The inverse-distance sum at H in HOAs from energy bounds alone

HOAs lies in the yz plane, with z pointing from O to As and H on the +y side. It has O–H = 0.97 Å, O–As = 1.78 Å and ∠HOAs = 110°. Ĥ is the Coulomb Hamiltonian of 12 electrons (30 more are frozen) in 9 orbitals: 12a′² 13a′² 14a′² 5a″² 15a′² 16a′² of Hartree–Fock (RHF) in cc-pVDZ, and the 3 virtual combinations closest to the STO-3G space. Its rounded integrals define a finite-basis problem, not the continuum one. Energies are in mEh, with totals counted from E(RHF) = −2309.549 Eh. The Fock levels are 12a′ −1344 (76% on O), 13a′ −768 (52% on As), 14a′ −636 (66% on O), 5a″ −522 (91% on O), 15a′ −501, 16a′ −279 (95% on As), 6a″ 63 (91% on As), 17a′ 304 (68% on As) and 18a′ 567 (59% on H). Percentages are uncertified weights of orbitals on atoms and, below, of vectors in excitations i → a of the RHF determinant (only the largest are listed).

ψ is the lowest of 1316 ¹A′ states (in Cs), and A is the inverse-distance sum at H, Σ1/r over the active electrons, with r measured from the H nucleus (in a₀⁻¹). Operators are projected on these states. Enclose ⟨A⟩ in ψ from the concavity of the lowest energy of Ĥ + λA, using a sharp floor under the second level and these trial states, found anew at each λ in fixed orbitals: configuration interaction truncated by excitation rank. Bounds are rounded outwards. Widths are taken from the printed bounds; other table entries, intermediate steps and diagnostics use unrounded values.

As exceptions, the worked example's bounds on ⟨A⟩, its δ, each λ* and ratios quoted in the text come from the printed numbers. The Ritz bound U is rounded up, and Temple's L down.

Shell by shell, RHF gives 2×0.6176 (12a′) + 2×0.4967 (13a′) + 2×0.5390 (14a′) + 2×0.4628 (5a″) + 2×0.3460 (15a′) + 2×0.2363 (16a′) ≈ 5.397. A's spectrum lies between A₋ = 3.54 and A₊ = 7.33. With ψ as a trial state, the lowest ¹A′ level of Ĥ + λ(A − 5.4) obeys E₀(λ) ≤ E₀(0) + λ(⟨A⟩ − 5.4). So ⟨A⟩ is enclosed by a Ritz bound U ≥ E₀(0) and Temple's L = E − σ²/(β − E) ≤ E₀(±λ), where E and σ are a trial state's mean energy and spread. β is the second level (at λ = 0, 94% 16a′² → 6a″²) rounded down, and is proved by an untimed Cholesky factorization after lifting the lowest state. λ is in mEh per a₀⁻¹.

CISDTQ (891 functions) has U = −74.86. At λ = 100, L = −79.907 − 25.166²/(43 + 79.907) ≈ −85.06, so ⟨A⟩ ≥ 5.4 + (−85.06 + 74.86)/100 ≈ 5.29. At λ = −100, L = −75.736 − 24.071²/(38 + 75.736) ≈ −80.84, so ⟨A⟩ ≤ 5.4 + (−74.86 + 80.84)/100 ≈ 5.46.
λ | E | σ | β | L | ⟨A⟩
−500 | −139.63 | 24.0 | −43 | −145.58 | ≤ 5.55
−200 | −82.58 | 23.8 | 26 | −87.80 | ≤ 5.47
−100 | −75.74 | 24.1 | 38 | −80.84 | ≤ 5.46
−50 | −74.56 | 24.3 | 41 | −79.66 | ≤ 5.50
−20 | −74.56 | 24.4 | 43 | −79.63 | ≤ 5.64
0 | −74.86 | 24.5 | 44 | −79.92 | –
20 | −75.40 | 24.6 | 44 | −80.48 | ≥ 5.11
50 | −76.65 | 24.8 | 44 | −81.75 | ≥ 5.26
100 | −79.91 | 25.2 | 43 | −85.06 | ≥ 5.29
200 | −90.80 | 26.1 | 37 | −96.14 | ≥ 5.29
500 | −157.22 | 31.2 | −23 | −164.48 | ≥ 5.22

Summed over excited states, the uncertified curvature −E₀″(0) is χ = 2×0.0715²/271 (50% 5a″ → 6a″) + 2×0.106²/520 (36% 15a′ → 17a′) + 2×0.172²/591 (31% 14a′ → 17a′) + 2×0.123²/939 (16% 14a′ 5a″ → 6a″ 17a′) + … ≈ 0.000592. If the uncertainty δ = U − L(0) = 5.06 and χ stayed constant, ±λ would give a width of 2δ/λ + χλ, which is least, 0.15, at λ* = √(10.12/0.000592) ≈ 130. Of the actual 0.17, rounding aside, about 62% comes from the errors of L, 37% from curvature and the rest from the error of U.

For each trial space, trying round λ in a range set by λ*, the excitation gap and A's spread, and with the width in units of 0.0177, the distance from RHF's 5.3967 to the uncertified true 5.3790:
trial | dimension | ms each | δ | λ* | best λ tried | lower | upper | width
RHF | 1 | <0.1 | 2700 | 3000 | ±200 | A₋ | A₊ | 210
CISD | 106 | 1 | 110 | 610 | ±500 | 4.91 | 5.90 | 56
CISDT | 396 | 9 | 54 | 430 | ±500 | 5.13 | 5.66 | 30
CISDTQ | 891 | 80 | 5.1 | 130 | ±100 | 5.29 | 5.46 | 9.6
CISDTQ5 | 1216 | 210 | 0.42 | 38 | ±50 | 5.356 | 5.403 | 2.7

From CISDTQ to CISDTQ5, δ shrinks 12-fold and the width 3.6-fold. Every interval contains the RHF value, 5.3967, so the direction of the correlation shift is not decided. Of the uncertified shift, −0.0177, changes of occupation (chiefly 5a″ −0.033, 15a′ −0.035, 6a″ +0.067, 17a′ +0.038 and 18a′ +0.026) supply −7×10⁻⁶. The other −0.0177 is off-diagonal, A_pq times the density matrix, with its largest terms from 5a″–6a″ (2×0.0722×(−0.109) ≈ −0.016), 15a′–17a′ (2×0.0954×0.0199 ≈ 0.0038) and 14a′–17a′ (2×0.0616×0.0230 ≈ 0.0028).

Varying O–As, with new orbitals but λ kept near its best value above, CISDTQ5 gives:
O–As | RHF value | β − U | δ | λ | lower | upper
1.50 Å | 5.483 | 153 | 0.18 | ±20 | 5.465 | 5.495
1.78 Å | 5.397 | 119 | 0.42 | ±50 | 5.356 | 5.403
2.10 Å | 5.31 | 94 | 1.1 | ±50 | 5.237 | 5.314
2.40 Å | 5.235 | 81 | 2.2 | ±100 | 5.12 | 5.24
2.80 Å | 5.143 | 54 | 6.3 | 200, −100 | 4.96 | 5.15

So ⟨A⟩ falls at each step up to 2.10 Å.